Effective mass along ∇z from the ground state's density, in a triclinic lattice with space group P1̄

In the infinite continuum, H = −∇² + (∇²√ρ)/√ρ has ground state √ρ, where

ρ = 1 + 0.4 C₁ − 0.3 C₂ + 0.15 C₃
C₁ = cos x
C₂ = cos z
C₃ = cos(y − z)

The coordinates are the phases of the reciprocal basis vectors, in which ∇² = ∂x² + 0.5∂x∂y + 0.25∂x∂z + 1.25∂y² + 0.75∂y∂z + 1.5∂z². For small k along ∇z the lowest band is φ|k|². Bound φ = m/m*, which is also a mean-field condensate's superfluid fraction at this density.

Bounds are rounded outwards (lower ones down, upper ones up). Percentages come from the printed numbers.

For periodic u, the state √ρ exp(iκ(z + u)) has energy κ²J, where J = ⟨ρ|∇(z + u)|²⟩ is a mean over the cell. The best u is exact to order κ², so φ = min J/1.5. Term by term, 0.15 ≤ ρ ≤ 1.85, so φ ≥ 0.15. By Cauchy–Schwarz, any conserved current also gives a lower bound. A uniform one gives φ ≥ 1/⟨1/ρ⟩ ≥ 0.82. At fixed z, ρ averages to 1 − 0.3 cos z, so the best u(z) gives the harmonic mean of that, φ ≤ 0.954.

Any u has a residual r = ∇·ρ∇(z + u), and correcting it would lower J by exactly ⟨r (−∇·ρ∇)⁻¹ r⟩. Replacing ρ there by its extremes puts the minimum between J − R/0.15 and J − R/1.85, where R = ⟨r (−∇²)⁻¹ r⟩. These twelve waves are needed, with −∇²f = tf:

wave | t | mean square
f₁ = sin x | 1 | 1/2
f₂ = sin z | 1.5 | 1/2
f₃ = sin(y − z) | 2 | 1/2
f₄ = sin y | 1.25 | 1/2
f₅ = sin(x − z) | 2.25 | 1/2
f₆ = sin(x + z) | 2.75 | 1/2
f₇ = sin(x − y + z) | 2.75 | 1/2
f₈ = sin(x + y − z) | 3.25 | 1/2
f₉ = sin 2x | 4 | 1/2
f₁₀ = sin(y − 2z) | 5.75 | 1/2
f₁₁ = sin 2z | 6 | 1/2
f₁₂ = sin(2y − 2z) | 8 | 1/2

∇z·∇C₁ = −0.125 f₁, ∇z·∇C₂ = −1.5 f₂ and ∇z·∇C₃ = 1.125 f₃. So u = 0 has r = −0.05 f₁ + 0.45 f₂ + 0.16875 f₃ and R = 0.05²×(1/2)/1 + 0.45²×(1/2)/1.5 + 0.16875²×(1/2)/2 ≈ 0.07587, giving 0.662 ≤ φ ≤ 0.973, which gains nothing from below. Next vary u in f₁, f₂ and f₃.

−∇·(C₁∇f₁) = f₉
−∇·(C₂∇f₁) = (7/16) f₅ + (9/16) f₆
−∇·(C₃∇f₁) = (7/16) f₇ + (9/16) f₈
−∇·(C₁∇f₂) = −(11/16) f₅ + (13/16) f₆
−∇·(C₂∇f₂) = (3/2) f₁₁
−∇·(C₃∇f₂) = (3/16) f₄ − (21/16) f₁₀
−∇·(C₁∇f₃) = −(15/16) f₇ + (17/16) f₈
−∇·(C₂∇f₃) = (7/16) f₄ + (25/16) f₁₀
−∇·(C₃∇f₃) = 2 f₁₂

With coefficients c₁, c₂ and c₃, J = 1.5 + 0.05 c₁ − 0.45 c₂ − 0.16875 c₃ + 0.5 c₁² + 0.75 c₂² + c₃². Near its minimum, u = −0.05 f₁ + 0.3 f₂ + 0.08 f₃ has J ≈ 1.4242 and
r = 0.00875 f₃ + 0.0020625 f₄ + 0.0759375 f₅ − 0.1059375 f₆ + 0.03328125 f₇ − 0.02978125 f₈ + 0.02 f₉ + 0.0965625 f₁₀ + 0.135 f₁₁ − 0.024 f₁₂.
Then R ≈ 0.00610 (its largest parts being 33% from f₆, 25% from f₁₁ and 21% from f₅), so 0.922 ≤ φ ≤ 0.948. The best u has the symmetry of ∇z·∇ρ, and all such waves up to a cutoff give:

symmetrized waves in u | J/1.5 ≤ | φ ≥ | φ ≤ | width/(1 − φ) | time
5 with t ≤ 2 | 0.950 | 0.922 | 0.948 | 46% | 1 ms
11 with t ≤ 3.5 | 0.947 | 0.933 | 0.946 | 23% | 5 ms
25 with t ≤ 6 | 0.9449 | 0.9411 | 0.9446 | 6.3% | 1 ms
56 with t ≤ 10.5 | 0.94429 | 0.94326 | 0.94421 | 1.7% | 6 ms
124 with t ≤ 18 | 0.94406 | 0.94393 | 0.94405 | 0.21% | 3 ms
274 with t ≤ 30.25 | 0.944029 | 0.944012 | 0.944028 | 0.029% | 15 ms
519 with t ≤ 46.5 | 0.9440242 | 0.9440219 | 0.9440241 | 0.0039% | 38 ms

So 1.0592949 ≤ m*/m ≤ 1.0592975. Second order in ρ − 1 gives 1 − 0.07587/1.5, which is provably too high, by about 9.6% of 1 − φ. Along ∇x, φ lies in [0.9131, 0.9132], so that direction is heavier. Along ∇y, φ lies in [0.9881, 0.9882], so that direction is lighter.

Changing the modulation gives:

ρ | second order | certified φ
1 + 0.2 C₁ − 0.15 C₂ + 0.075 C₃ | 0.9874 | [0.9870, 0.9871]
1 − 0.3 C₂ + 0.15 C₃ | 0.9503 | [0.9485, 0.9486]
1 + 0.4 C₁ + 0.15 C₃ | 0.9944 | [0.9940, 0.9941]
1 + 0.4 C₁ − 0.3 C₂ | 0.9542 | [0.9501, 0.9502]